A nuclear rotor with a frozen quasiparticle at spin 25/2: bounds from sums of squares

A rigid core with rotational constants a_k = 1, 3, 6 carries a fixed angular momentum j = (0, 0, 11/2). Its energy is Σ a_k (S_k − j_k)², less the constant 181.5. On the 26 states of S = 25/2, with [S_x, S_y] = iS_z,
H = S_x² + 3 S_y² + 6 S_z² − 66 S_z.
Bound the lowest eigenvalue E.

Bounds are rounded outwards (lower ones down, upper ones up). Gaps and percentages come from the printed numbers, unless stated otherwise.

A coherent state along the unit vector n has ⟨S_x²⟩ = 150 n_x² + 6.25, so ⟨H⟩ = 150 n_x² + 450 n_y² + 900 n_z² − 825 n_z + 62.5. At n = (√0.6975, 0, 0.55), E ≤ −14.37. At the unrounded minimum the curvatures of ⟨H⟩/S are 48.00 and 83.70, so harmonic fluctuations would lower its −14.375 by (√83.70 − √48.00)²/4, to −15.608 (uncertified). With m the projection on the unrounded best n, the states m = 23/2 and 21/2 lie 65.8 and 129 above m = 25/2, and |⟨25/2|H|21/2⟩| ≈ 12.9. Mixing m ≥ 21/2 gives E ≤ −15.683, m ≥ 17/2 gives E ≤ −15.762 and m ≥ 9/2 gives E ≤ −15.769.

Berezin–Lieb. H is an integral over coherent-state projectors, which resolve the identity, of a function found by S_x → 13.5 n_x and S_x² → 13.5·14 n_x² − 6.75. So E is at least that function's minimum on the sphere. The function is 189 n_x² + 567 n_y² + 1134 n_z² − 891 n_z − 67.5. Adding −189 (n² − 1) and completing squares, E ≥ −67.5 + 189 − 445.5²/945 ≥ −88.53.

Real squares. Adding −1 times the Casimir S_x² + S_y² + S_z² = 168.75 gives H − 168.75 = 2 S_y² + 5 S_z² − 66 S_z. Completing each square, E ≥ 168.75 − 33²/5 ≥ −49.05. Equality would need the sharp values S_y = 0 and S_z = 6.6, against ΔS_x ΔS_y ≥ |⟨S_z⟩|/2 = 3.3.

Complex squares are positive too, and bring in the commutators:
A = 0.0013 S_x + 0.05 iS_y, A†A = 0.00000169 S_x² + 0.0025 S_y² − 0.000065 S_z,
B = 5.0013 S_z − 32.975, B†B = 25.01300169 S_z² − 329.835735 S_z + 1087.350625.
With −0.9987 times the Casimir,
H − 168.530625 = 0.0013 S_x² + 2.0013 S_y² + 5.0013 S_z² − 66 S_z = A†A/0.0013 + B†B/5.0013 + r S_y² − 32.975²/5.0013,
where r = 2.0013 − 0.05²/0.0013 ≈ 0.078 > 0. So E ≥ 168.530625 − 32.975²/5.0013 ≥ −48.89.

Diagonalization gives E ≤ −15.76970, which is about 1.39 below the best coherent state's −14.375. Gaps are shares of that 1.39. The ground state's unrounded moments give ⟨A†A/0.0013⟩ ≈ 16, ⟨B†B/5.0013⟩ ≈ 16 and ⟨r S_y²⟩ ≈ 0.66. The harmonic estimate is too high by 12%. The best sums of squares of polynomials of degree d in the spin give these bounds, beside the (uncertified) moments of their dual solutions. Each row has its own certificate, which isn't printed, so d = 1 can beat the rounded squares above.
d | operators | E ≥ | gap | ⟨S_x²⟩ | ⟨S_y²⟩ | ⟨S_z²⟩ | ⟨S_z⟩ | time
1 | 4 | −48.87616 | 2382% | 125.20 | 0.09 | 43.47 | 6.59 | 30 ms
2 | 9 | −15.80304 | 2.4% | 110.80 | 8.48 | 49.48 | 6.80 | 60 ms
3 | 16 | −15.77486 | 0.37% | 110.80 | 8.43 | 49.52 | 6.80 | 0.2 s
4 | 25 | −15.76976 | 0.0043% | 110.81 | 8.43 | 49.51 | 6.80 | 0.5 s
exact | – | −15.76971 | – | 110.81 | 8.43 | 49.51 | 6.80 | –

For other spins, with the linear terms multiplied by S/12.5, the energy, that scale and each method's gap are below. The row S = 25/2 uses the figures above, and the others unrounded ones.
S | E ≤ | scale | Berezin–Lieb | real squares | d = 1 | d = 2
3 | 6.56 | 0.892 | 2209% | 796% | 781% | 1.6%
6 | 7.56 | 0.697 | 5291% | 2257% | 2235% | 9.2%
25/2 | −15.76 | 1.39 | 5235% | 2394% | 2382% | 2.4%
25 | −154.34 | 2.86 | 4939% | 2335% | 2329% | 0.63%
50 | −800.80 | 5.80 | 4804% | 2310% | 2307% | 0.23%